The spin of six strongly repelling electrons on a seven-site cluster with nine bonds

The seven sites have one orbital each, and the nine bonds are 1–2–3–4–5–6, 1–6, 1–7, 2–7 and 4–6. The Hamiltonian is H = −t Σ hᵢⱼ + U Σ nᵢ↑nᵢ↓, where hᵢⱼ = Σσ (c†ᵢσ cⱼσ + h.c.) hops along a bond. Here t = −1, so energies are in units of |t|.

This finite Hubbard model holds six electrons, and E(S) is its lowest energy with total spin S. Which spin does the ground state have at large U, and from which U on can that be proved?

Each U that suffices for the proof is rounded up, as are bounds marked ≤, and any U up to which a trial state wins is rounded down. Ratios and percentages come from the printed numbers.

The one-electron levels are −1.77571, −1.73205, −1, −0.58922, 0.72374, 1.73205 and 2.64119. The fully polarized state fills the lowest six, for an energy of −2.6412 at any U. There is one hole, and the product of the matrix elements −t is positive around every loop, so Nagaoka's theorem puts that state among the lowest at U = ∞. Let T be the hopping, P project on states with no doubly occupied site, and Q = 1 − P. At U = ∞ only PTP is left.

S | multiplets in P | in Q | lowest of T | lowest of PTP
0 | 35 | 455 | −9.0155 | −2.60743
1 | 63 | 525 | −8.6047 | −2.60580
2 | 35 | 105 | −6.1490 | −2.60848
3 | 7 | 0 | −2.6412 | −2.64119

The septet wins at U = ∞, and since that state feels no repulsion, its energy E* ≈ −2.64119 is an upper bound at every U. For another spin, let γ be the height of PTP above E*, and κ the depth of T below E*, so that Q(H − E*)Q ≥ U − κ. With B = QTP, the Schur complement shows that this spin lies above E* once U > κ + ‖B(PTP − E*)⁻¹B†‖, and more crudely once U > κ + ‖B‖²/γ. For S = 0 the crude value is about 6.3743 + 21.53/0.03376. Keeping all of QHQ gives the exact U at which the spin passes E*. Each value is rounded up and verified (0.2 s in all), and covers every larger U.

S | κ | γ | ‖B‖² | U that suffices: crude | with the resolvent | with all of QHQ
0 | 6.3743 | 0.03376 | 21.53 | 645 | 363 | 357
1 | 5.9635 | 0.03539 | 18.55 | 531 | 335 | 329
2 | 3.5078 | 0.03271 | 11.02 | 341 | 74.2 | 70.4

So the ground state is a septet for every U ≥ 357. The crude test asks for 1.81 times that, and the resolvent for 1.02 times. The limit is set by S = 0, although S = 2 comes closer at U = ∞. Trial states show where full polarization fails. Moving the top electron to the lowest orbital with its spin reversed gains 3.5078, and costs U times the double occupancy Σ⟨nᵢ↑⟩⟨nᵢ↓⟩ = 2×0.7024×0.0104 + 2×0.6419×0.2663 + 0.9077×0.3378 + 2×0.7019×0.0544 ≈ 0.739. A Gutzwiller factor g on the doubly occupied amplitudes trades one for the other.

g | ⟨T⟩ − E* ≤ | double occupancy ≤ | beats E* for U <
1 | −3.5077 | 0.73946 | 4.74
0.7 | −3.3614 | 0.58172 | 5.77
0.5 | −2.9392 | 0.41505 | 7.08
0.3 | −1.9903 | 0.20347 | 9.78
0.2 | −1.2732 | 0.10196 | 12.48
0.1 | −0.4455 | 0.02760 | 16.14
0.05 | −0.0237 | 0.00705 | 3.36

The best state with one reversed spin beats E* up to U = 70.3, and one with S = 0 up to 356. The threshold for full polarization therefore lies between 356 and 357. The table's best Gutzwiller state gets to 5% of the latter. Uncertified values of E(S) − E*, for the spins that depend on U, are:

U | S = 0 | S = 1 | S = 2
10 | −1.359 | −1.378 | −0.649
20 | −0.650 | −0.676 | −0.270
50 | −0.223 | −0.237 | −0.041
100 | −0.090 | −0.094 | 0.011
200 | −0.027 | −0.025 | 0.022
500 | 0.010 | 0.013 | 0.028
1000 | 0.022 | 0.024 | 0.031

Other electron numbers N < 7 go the same way.

N | E* | other S | κ | γ | ‖B‖² | U with the resolvent | with all of QHQ
2 | −3.5078 (S = 1) | 0 | 0.0436 | 0.2145 | 10.80 | 3.73 | 0.18
3 | −4.5078 (S = 3/2) | 1/2 | 0.7757 | 0.1202 | 11.34 | 16 | 12.4
4 | −5.0970 (S = 2) | 0 | 1.9185 | 0.1455 | 19.26 | 27 | 22.5
4 | the same | 1 | 1.1865 | 0.0838 | 11.91 | 25.8 | 22
5 | −4.5407 (S = 1/2) | 3/2 | 2.3320 | 0.0225 | 11.71 | 235 | 231
5 | the same | 5/2 | −0.1675 | 0.1675 | 0.00 | 0 | 0